TM gap above band 4 of a rectangular photonic crystal of round rods, with plane group p2gg

Light in the plane of an infinite crystal obeys −∇²E = (2πν)² εE, for the field perpendicular to the plane, where ν is 1 over the vacuum wavelength. The cell is spanned by perpendicular vectors of lengths 1 and 1.25. With centres in fractional coordinates, ε = 4 in discs of radius 0.12 centred at (0.2, 0.3), (0.3, 0.8), (0.7, 0.2) and (0.8, 0.7); and ε = 1 elsewhere. Bound max ν₄(k) and min ν₅(k) over the Brillouin zone.

Bounds, including that on |k|, are rounded outwards (lower ones down, upper ones up). So are the percentages that bound gap/midgap, which come from the printed bounds on ν.

Wave vectors are listed in the reciprocal basis, so exp(2πi G·r) is periodic for integers G = (h, j), and |G|² = h² + 0.64j². The discs fill f = 4×π×0.12²/1.25 ≈ 0.1448 of the cell. So ε has mean 1.434 and Fourier coefficients 3 × f F S, where F = 2J₁(x)/x at x = 2π|G| × radius, and S is the mean of exp(−2πi G·r) over the centres. These are the first few, with each entry calculated from unrounded values:

G | G² | x | F | S | coefficient
(0, 1) | 0.64 | 0.60 | 0.955 | 0 | 0
(1, 0) | 1 | 0.75 | 0.931 | 0 | 0
(1, 1) | 1.64 | 0.97 | 0.888 | −0.095 | −0.037
(0, 2) | 2.56 | 1.21 | 0.829 | −0.809 | −0.291
(1, 2) | 3.56 | 1.42 | 0.767 | 0.559 | 0.186
(2, 0) | 4 | 1.51 | 0.741 | −0.809 | −0.261
(2, 1) | 4.64 | 1.62 | 0.705 | −0.559 | −0.171

Write [g] for a function's matrix in the kept plane waves. Ritz's method, with [ε], gives upper bounds. By Cauchy–Schwarz, multiplication by a positive g is at least the operator that is [1/g]⁻¹ on those waves and 0 on the rest. Apply that to g = c − ε, with a constant c > 4. The omitted waves then decouple and see ε = c. So replacing [ε] by c − [1/g]⁻¹ gives lower bounds, so long as each omitted wave has |k + G|² ≥ cν².

Symmetry and time reversal leave 1/4 of the zone, a quadrilateral with corners Γ = (0, 0), Y = (0, 1/2), X = (1/2, 0) and S = (1/2, 1/2). There |k| ≤ 0.6404, so c = (least omitted |G| − 0.6404)²/1.11², rounded down, serves up to ν = 1.11. Where a coarse search puts the edges:

waves | next G² | c | ν₄ at (0, 3/8) | ν₅ at (1/4, 0) | time
15 | 4 | 1.5 | ≤ 0.781, no lower bound | ≤ 0.857, no lower bound | 4 ms
47 | 11.56 | 6.18 | [0.725, 0.759] | [0.819, 0.849] | 10 ms
133 | 35.24 | 22.7 | [0.7519, 0.7555] | [0.8434, 0.8454] | 43 ms
353 | 89.96 | 63.4 | [0.75446, 0.75513] | [0.84478, 0.84520] | 0.4 s

With 353 waves, the symmetry points and corners have:

k | vacuum ν² | ν₄ | ν₅
Γ | 0, 16/25 (×2), 1 (×2) | [0.717, 0.719] | [0.854, 0.856]
Y | 4/25 (×2), 29/25 (×4) | [0.747, 0.748] | [0.997, 0.998]
X | 1/4 (×2), 0.89 (×4) | [0.674, 0.676] | [0.896, 0.897]
S | 0.41 (×4), 1.69 (×4) | [0.525, 0.527] | [1.037, 1.038]

The quadratic form is convex in k. So on a triangle, the top Ritz value in the centre's four lowest states is greatest at a corner, and bounds ν₄ from above. Five triangles give ν₄ ≤ 0.7928:

corners | its ν there
Γ, Y, (1/4, 1/4) | 0.7576, 0.7886, 0.7476
Γ, X, (1/4, 1/4) | 0.7809, 0.7367, 0.7475
(1/4, 1/4), Y, (1/4, 1/2) | 0.7237, 0.7928, 0.6792
(1/4, 1/4), (1/4, 1/2), S | 0.7375, 0.6715, 0.5377
(1/4, 1/4), X, S | 0.7304, 0.7290, 0.5533

For ν₅, take the lower-bound form, replace it by its tangent in k at the centre, and add a large penalty, of rank four, on its own four lowest states there. The least eigenvalue is then at most ν₅², and concave in k, so it's least at a corner. Five triangles give ν₅ ≥ 0.7985:

corners | its ν there
Γ, (0, 1/4), (1/4, 1/4) | 0.8227, 0.8866, 0.8568
Γ, X, (1/4, 1/4) | 0.7985, 0.8205, 0.8667
(0, 1/4), Y, (1/4, 1/4) | 0.8887, 0.9742, 0.8823
(1/4, 1/4), Y, S | 0.8869, 0.9226, 1.0012
(1/4, 1/4), X, S | 0.8825, 0.8334, 1.0097

Now bisect the worst cell repeatedly, each half keeping its parent's bound if that is better.

triangles | max ν₄ ≤ | min ν₅ ≥ | gap/midgap ≥ | time
2 + 2 | 0.8553 | 0.7244 | not proved | 0.1 s
5 + 5 | 0.7928 | 0.7985 | 0.7% | 0.5 s
20 + 20 | 0.7591 | 0.8397 | 10.0% | 2.0 s
80 + 80 | 0.7557 | 0.8446 | 11.1% | 8.1 s

So 0.7557 < ν < 0.8446 has no TM mode. Conversely ν₄ ≥ 0.7549 at (0, 11/32) and ν₅ ≤ 0.8451 at (17/64, 0), which encloses both edges and limits the ratio to 11.3%. Before rounding, the cutoff's uncertainty in those two levels makes up nearly all of the enclosures' combined width. Those two Ritz states hold 78% and 26% of their electric energy where ε = 4.

TE modes fill this gap: band 3 runs from below 0.591 at S to above 0.926 at Y.

With 147 waves and other sizes:

radius | max ν₄ | min ν₅
0.105 | [0.790, 0.797] | [0.864, 0.868]
0.115 | [0.763, 0.769] | [0.850, 0.854]
0.125 | [0.738, 0.744] | [0.834, 0.838]
0.135 | [0.716, 0.722] | [0.817, 0.821]

Raising ε anywhere lowers every frequency, so 0.797 < ν < 0.817 stays free of TM modes even if each radius errs independently by up to 0.015.